A Landau-level droplet of seven bosons at L = 14 with contact repulsion: bounds from smaller clusters

Seven bosons in the plane are restricted to one Landau level, with orbitals of angular momentum 0, 1, 2, … and total angular momentum L = 14, which leaves 105 states. A pair of relative angular momentum m (even) has the energy V_m = 1 at m = 0 and 0 beyond. Bound the least interaction energy E.

Bounds are rounded outwards (lower ones down, upper ones up), the certificate's constant down, and the first term of each S(x) up. Gaps come from the printed numbers.

The energy is Σ V_m n_m, where n_m ≥ 0 is the mean number of pairs with that m, so conditions on the n_m bound it from below. The m of the 21 pairs sum to 7/2 times the part of L that isn't in the centre of mass, so Σ m n_m ≤ 7·14/2 = 49, a mean m ≤ 7/3. That allows n₂ = 21, so it gives only E ≥ 0.

The guiding-centre structure factor at wave number √x is a mean square. Averaged over directions, that says S(x) = 3.5 exp(x/2) + Σ n_m L_m(x) ≥ 0, with Laguerre's L_m. With the first term rounded up, that optimum has S(1.5) ≈ 7.41 + 21·(−0.875) ≈ −11.0. Imposing it at 19 points up to x = 5 gives 3.44, at n₀ ≈ 3.44, n₂ ≈ 14.09 and n₆ ≈ 3.47 (rounded afterwards). The rounded certificate is V_m ≥ 0.6038 − 0.1287 m + 0.396 L_m(1.5) for m = 0, 2, …, 14, so E ≥ 21·0.6038 − 0.1287·49 − 0.396·7.41 ≥ 3.43. The unrounded certificate, which isn't printed, proves the stronger 3.44.

Clusters give another bound. Let e_k(M) be the least energy of k particles with angular momentum M. Any k of the seven have the same energy per pair as the whole, and a mean internal M ≤ 14(k − 1)/6, so the lower convex hull of e_k over all M ≤ 14 bounds that energy. Only M near the mean are listed, but the hull also takes in the others, bounded by diagonalization or by the hull for k − 1.
k = 3, mean M ≤ 14/3: for M = 0 to 9, e₃ ≥ 3, 3, 1.5, 0.75, 0.75, 0.75, 0, 0, 0, 0. The one internal state at M = 3 has (3 V₀ + 9 V₂)/4. The hull rests on M = 3 and 6, so E ≥ (21/3)·[(4/9)·0.75 + (5/9)·0] ≥ 2.33.
k = 4, mean M ≤ 7: for M = 2 to 12, e₄ ≥ 4, 3, 2, 1.9999, 1.3818, 1.3749, 0.6635, 0.6635, 0.6635, 0.6635, 0. The hull rests on M = 4 and 8, so E ≥ (21/6)·[(1/4)·2 + (3/4)·0.6635] ≥ 3.49.
k = 5, mean M ≤ 28/3: for M = 5 to 14, e₅ ≥ 3.75, 3.7499, 3.547, 2.3764, 2.2579, 1.8005, 1.8005, 1.2296, 1.2296, 1.2296. The hull rests on M = 8 and 10, so E ≥ (21/10)·[(1/3)·2.3764 + (2/3)·1.8005] ≥ 4.18.
k = 6, mean M ≤ 35/3: for M = 7 to 14, e₆ ≥ 5.9999, 5.2123, 4.5863, 3.87, 3.8344, 3.1281, 3.1281, 2.6938. The hull rests on M = 10 and 12, so E ≥ (21/15)·[(1/6)·3.87 + (5/6)·3.1281] ≥ 4.55.

From above, the best single configuration, in the orbitals 0³ 3³ 5¹ (exponents are occupations), has n₀, n₂, …, n₁₄ ≈ 7.69, 9.38, 1.50, 1.13, 1.31, 0, 0, 0 and, from all its unrounded n_m, E ≤ 7.69. Diagonalization gives 4.91, 10.66, 2.72, 2.45, 0.25, 0.01, 0.0001, 7×10⁻⁶ and E ≤ 4.92.
bound | largest matrix | E ≥ | gap/4.92 | time
pairs | 1 | 0.00 | 100% | –
pairs and S(x) | 1 | 3.44 | 30% | 2 ms
k = 3 | 12 | 2.33 | 53% | 10 ms
k = 4 | 34 | 3.49 | 29% | 10 ms
k = 5 | 70 | 4.18 | 15% | 10 ms
k = 6 | 90 | 4.55 | 7.5% | 10 ms

For L = 11 to 16, the best of these methods, rerun at each L, put E in [6.03, 6.43], [5.41, 5.76], [4.98, 5.76], [4.55, 4.92], [4.14, 4.45], [3.76, 4.45]. So it falls strictly on reaching L = 12, 14 and 15, where the lowest state can't be a centre-of-mass excitation.